Weighted Anderson clusters for a spin-1 Heisenberg strip with two sites and two triangles per cell

Each cell n ∈ ℤ has spins aₙ and bₙ of length 1 (ħ = 1), and

H = Σₙ [aₙ·bₙ + aₙ·aₙ₊₁ + aₙ·bₙ₊₁ + bₙ·aₙ₊₁].

Bound the ground-state energy per cell, e, by sharing each coupling among its copies in a finite cluster, equally and then optimally.

Gaps come from the printed, rounded bounds.

If the translates of K add up to H, then e is at least K's lowest level. All bounds are verified and rounded outwards. On the consecutive sites a₁, b₁, a₂, b₂ (written a₁…b₂), equal shares give

K = (1/2) (a₁·b₁ + a₂·b₂) + a₁·a₂ + a₁·b₂ + b₁·a₂.

For total spin 0, with a₁ + b₁ of length 0, 1 or 2, the matrix is [[−2, 2√3/3, 0], [2√3/3, −5/2, √15/6], [0, √15/6, −7/2]]. The sectors of K begin at −4 for total spin 0 (3 multiplets), −3.642 for 1 (6), −2.197 for 2 (6), 0.382 for 3 (3) and 4 for 4 (1). So e ≥ −4.

On a₁…a₃, equal shares give

K = (1/2) (a₁·b₁ + a₂·b₂ + a₁·a₂ + a₂·a₃ + b₁·a₂ + b₂·a₃) + a₁·b₂.

The lowest sectors of K begin at −3.81004 for total spin 0 (6 multiplets), −3.749 for 1 (15), −2.749 for 2 (15) and −1.249 for 3 (10). The lowest is a root of 2λ³ + 12λ² + 18λ + 5. So e ≥ −3.811.

The lowest multiplet has ⟨a₁·b₁⟩ = −1.24 and ⟨a₂·b₂⟩ = 0.03; ⟨a₁·a₂⟩ = 0.03 and ⟨a₂·a₃⟩ = −1.03; ⟨b₁·a₂⟩ = −1.03 and ⟨b₂·a₃⟩ = −1.24. To first order, moving part of a positive coupling to a copy with a higher mean raises the level, though the joint optimum need not follow this for every copy. Optimizing and rounding gives

K = 0.1 a₁·b₁ + 0.9 a₂·b₂ + 0.6 a₁·a₂ + 0.4 a₂·a₃ + a₁·b₂ + 0.2 b₁·a₂ + 0.8 b₂·a₃.

The lowest sectors of K begin at −3.445 for total spin 0, −3.4821 for 1, −3.161 for 2 and −2.352 for 3. So e ≥ −3.483.

Matrix-product states of bond dimension χ give e ≤ −2.644 (χ = 2), −2.906 (χ = 4), −2.957 (χ = 8), −2.979 (χ = 16), −2.986 (χ = 32) and −2.987 (χ = 48). For 7 of the 11 clusters tried, picked by their results, the table has the lower bound with equal shares, that level's total spin, and the bound with optimized shares. A gap is the distance to −2.987 as a fraction of |e| ≈ 2.987.

cluster | spins | states | equal shares | total spin | gap | optimized | gap | time
a₁…b₂ | 4 | 81 | −4 | 0 | 34% | −4 | 34% | 0.01 s
b₁…b₃ | 5 | 243 | −3.454 | 2 | 16% | −3.436 | 15% | 0.03 s
a₁…b₃ | 6 | 729 | −3.366 | 1 | 13% | −3.219 | 7.8% | 0.06 s
b₁…b₄ | 7 | 2187 | −3.314 | 2 | 11% | −3.211 | 7.5% | 0.2 s
a₁…b₄ | 8 | 6561 | −3.303 | 1 | 11% | −3.163 | 5.9% | 0.6 s
b₁…a₅ | 8 | 6561 | −3.500 | 2 | 17% | −3.197 | 7.0% | 0.6 s
b₁…b₅ | 9 | 19683 | −3.259 | 2 | 9.1% | −3.128 | 4.7% | 2 s

So −3.128 ≤ e ≤ −2.987. The lower bound comes from the row b₁…b₅, whose shares are listed below. Optimized, a₁…b₃ already beats the −3.259 of nine spins with equal shares. On b₁…b₄ optimizing gains 0.103. With the rest kept equal, reweighting aₙ·bₙ alone recovers 64% of the unrounded gain; aₙ·aₙ₊₁ alone, 13%; aₙ·bₙ₊₁ alone, 8%; bₙ·aₙ₊₁ alone, 47% (separate gains need not add up).

On b₁…b₅, the rounded shares below, listed from left to right, prove e ≥ −3.128. At the optimum, some state of the lowest level gives all copies of a term one mean. The means are uncertified.

term | copies' means at equal shares | new shares | common mean at the optimum | trial state
aₙ·bₙ | −0.81, −0.25, 0.04, −0.73 | 0.15, 0.43, 0.32, 0.1 | −0.370 | −0.461
aₙ·aₙ₊₁ | −0.12, −0.63, −0.49 | 0.34, 0.48, 0.18 | −0.273 | −0.136
aₙ·bₙ₊₁ | −1.34, −1.29, −1.10 | 0.31, 0.43, 0.26 | −1.252 | −1.195
bₙ·aₙ₊₁ | −1.38, −1.00, −0.89, −1.37 | 0.1, 0.32, 0.44, 0.14 | −1.232 | −1.195

Periodic rings have the uncertified energies per cell −3.1188 for 4 cells (inside [−3.128, −2.987]) and −2.9349 for 5 (above).

With coupling J on bₙ·aₙ₊₁, the cluster a₁…a₃ has these rounded best shares. The upper bounds use χ ≤ 16.

J | equal-share bound | shares of aₙ·bₙ | aₙ·aₙ₊₁ | bₙ·aₙ₊₁ | e ≥ | e ≤
0.25 | −3.398 | 0.3, 0.7 | 0.9, 0.1 | 0.2, 0.05 | −2.779 | −2.327
0.5 | −3.448 | 0.25, 0.75 | 0.75, 0.25 | 0.25, 0.25 | −2.956 | −2.482
1.5 | −4.404 | 0.2, 0.8 | 0.5, 0.5 | 0.3, 1.2 | −4.206 | −3.646
2 | −5.106 | 0.25, 0.75 | 0.5, 0.5 | 0.5, 1.5 | −4.967 | −4.425